Weighted clusters for the spin-1/2 Heisenberg model in a field on the square-hexagon-dodecagon lattice with the diameters of its hexagons, J = (1, 1, 1, 1), h = 0.8

Spins 1/2 sit on the infinite square-hexagon-dodecagon lattice with the diameters of its hexagons. Its 2D cell has twelve sites (A1 to A12), and A8(0,1) is A8 shifted by (0,1) cells. Each cell's 24 bonds form four symmetry classes:
class 1, J₁ = 1: A1–A12, A2–A7, A3–A11, A4–A5, A6–A10, A8–A9 (making dimers)
class 2, J₂ = 1: A1–A8(0,1), A2–A4, A3–A6(1,0), A5–A7, A9–A12(0,−1), A10–A11(−1,0) (making dimers)
class 3, J₃ = 1: A1–A2, A3–A7, A4–A10, A5–A9, A6–A8, A11–A12 (making dimers)
class 4, J₄ = 1: A1–A3, A2–A11, A4–A8, A5–A6, A7–A12, A9–A10 (diameters, making dimers)
H = Σ J Sᵢ·Sⱼ − h Σ Sᶻᵢ counts each bond once, with h = 0.8 and ħ = 1. Bound the ground-state energy per site, e.

Bounds are rounded outwards (lower ones down, upper ones up). Gaps and percentages come from the printed numbers.

Let c₁, c₂, c₃, c₄ be the means of ⟨S·S⟩ over each class and m that of ⟨Sᶻ⟩ over the sites. Then e = 0.5 c₁ + 0.5 c₂ + 0.5 c₃ + 0.5 c₄ − 0.8 m. Let each bond take the field 0.2 |J| from each end. One bond splits by its total Sᶻ, with levels −0.75, 0.25, 0.05, 0.45. Term by term, e ≥ −2 × 0.75 = −1.5000.

Any state bounds e from above. These repeat a unit along the given cell vectors, perhaps with commuting or disjoint gates on top, so that interval arithmetic can evaluate them on the infinite lattice.
optimized unit | repeated by | e ≤
twelve unentangled spins | (1,0) (0,1) | −0.54 + 10⁻⁶
twelve spins with 24 commuting gates exp(−iθSᶻSᶻ), one a bond, in local axes | (1,0) (0,1) | −0.6683
one 12-site cluster | (1,0) (0,1) | −0.6762
one 12-site cluster joined by two 4-site gates | (1,0) (0,1) | −0.6979

For Anderson's cluster bound, spread one cell's total couplings, 6 for c₁, 6 for c₂, 6 for c₃, 6 for c₄ and −9.6 for m, over the matching terms in a cluster, to make an operator W. Averaged over its symmetry copies, ⟨W⟩ = 12e in the ground state, so e ≥ λ/12 for its lowest eigenvalue λ. The weights can be tuned, and other terms added with weights that cancel over equivalent places, since neither changes that average. These are five of 38 clusters tried with tuned weights, each the best trade-off of bound and simplicity in its size range, except IV, picked as a weaker contrast:
I, A1 with its four neighbours and two further sites: A1, A12, A2, A8(0,1), A3, A11, A4
II, A1 with its four neighbours and four further sites: A1, A12, A2, A8(0,1), A3, A11, A7, A9(0,1), A6(1,0)
III, a square with its six neighbours and two further sites: A1, A2, A7, A3, A11, A12, A4, A5, A6(1,0), A8(0,1), A9(0,1), A10(1,0)
IV, a square with its eight neighbours: A1, A12, A9(0,1), A8(0,1), A2, A11, A5(0,1), A6(0,1), A3, A7, A4(0,1), A10(0,1)
V, a square with its six neighbours and four further sites: A1, A2, A7, A3, A11, A12, A4, A5, A6(1,0), A8(0,1), A9(0,1), A10(1,0), A6, A8

The table has certified lower bounds on e, with the number of free weights in brackets. The gap is from a row's best bound to the best trial state's energy, relative to that energy's magnitude, 0.6979.
cluster | sites | bonds by class | equal weights | tuned weights | added pair terms | added three-site terms | gap | seconds
I | 7 | 2+2+2+2 | −0.8636 | −0.7792 (10) | −0.7705 (30) | −0.7628 (88) | 9.3% | 1
II | 9 | 4+3+3+3 | −0.8111 | −0.7599 (17) | −0.7433 (65) | not run | 6.5% | 2
III | 12 | 6+6+3+3 | −0.7811 | −0.7344 (2) | −0.7324 (4) | −0.7284 (8) | 4.4% | 3
IV | 12 | 6+2+6+6 | −0.7929 | −0.7401 (5) | −0.7316 (15) | −0.7271 (41) | 4.2% | 7
V | 14 | 6+6+4+5 | −0.7828 | −0.7323 (15) | −0.7273 (71) | not run | 4.2% | 62
On IV, tuned weights close 56% of the gap from −0.7929, added pair terms 8.9% and added three-site terms 4.7%.

Number the sites of III from 1 to 12. Each row's terms share its weight evenly.
for | terms | equal weight | mean in a ground state of that W | tuned weight
c₁ | 1–6, 2–3, 4–5 | 3 | −0.282 | 5.8
c₁ | 7–8, 9–12, 10–11 | 3 | −0.426 | 0.2
c₂ | 1–10, 2–7, 3–8, 4–9, 5–12, 6–11 | 6 | −0.273 | 6
c₃ | 1–2, 3–4, 5–6 | 6 | −0.401 | 6
c₄ | 1–4, 2–5, 3–6 | 6 | −0.401 | 6
m | 1, 2, 3, 4, 5, 6 | −4.8 | 0.029 | −8.7
m | 7, 8, 9, 10, 11, 12 | −4.8 | 0.137 | −0.9
Equal weights let m be 0.029 on site 1 but 0.137 on the equivalent site 7. Tuning gives these two terms the weights −1.5 and −0.15, and both means become 0.057 in a mixture of the tuned W's lowest states. For total Sᶻ = −1, 0, 1, 2, 3, W's lowest levels are −8.5078, −8.8056, −8.8152, −8.6546, −8.3075, and no other sector goes below the least of them. With these rounded weights, interval Cholesky factorization proves W ≥ −8.8152, so e ≥ −0.7346. The table's −0.7344 comes from a separate certificate, with the weights tuned to seven decimals.

That optimum still tells apart operators that the lattice makes equivalent. Added terms equalize the set below, the best of up to four tried, using one of the two further free weights.
added terms | mean beforehand | weight
Sᶻ₁Sᶻ₆, Sᶻ₂Sᶻ₃, Sᶻ₄Sᶻ₅ | −0.093 | −1.5
Sᶻ₇Sᶻ₈, Sᶻ₉Sᶻ₁₂, Sᶻ₁₀Sᶻ₁₁ | −0.069 | 1.5
The seven earlier weights are now 6.3, −0.3, 6, 6, 6, −8.4, −1.2. With this rounding, W ≥ −8.7887, so e ≥ −0.7324, a gain of 0.0022.

The best lower bound is the table's entry for IV with added three-site terms, whose certificate isn't printed. So −0.7271 ≤ e ≤ −0.6979, which is 0.1579 to 0.1871 below the unentangled state's −0.54. Diagonalizing 12 sites with periods (1,0) (0,1) gives an uncertified −0.7235.
uncertified mean | optimum of cluster IV | best trial state | difference × coefficient in e
c₁ | −0.3389 | −0.3469 | −0.0040
c₂ | −0.3413 | −0.2851 | 0.0281
c₃ | −0.3401 | −0.3315 | 0.0043
c₄ | −0.3401 | −0.3315 | 0.0043
m | 0.0585 | 0.0631 | −0.0037
The last column adds up to 0.0290, which differs from cluster IV's gap of 0.0292 owing to rounding.

Retuning cluster III, without added terms, at other values of h gives these bounds, beside some of its uncertified means:
h | e ≥ | m
0.2 | −0.7179 | 0.004
0.4 | −0.7201 | 0.02
0.6 | −0.7253 | 0.03
1 | −0.7484 | 0.08
1.2 | −0.7651 | 0.09
1.6 | −0.8109 | 0.14
Used as a trial state at another h, the original ground state has energy e + (−m)(h − 0.8), which can't be below that row's bound. Since e ≤ −0.6979, h = 1.6 gives m ≤ (−0.8109 + 0.6979)/(−0.8) ≤ 0.142 and h = 0.2 gives m ≥ (−0.7179 + 0.6979)/0.6 ≥ −0.034.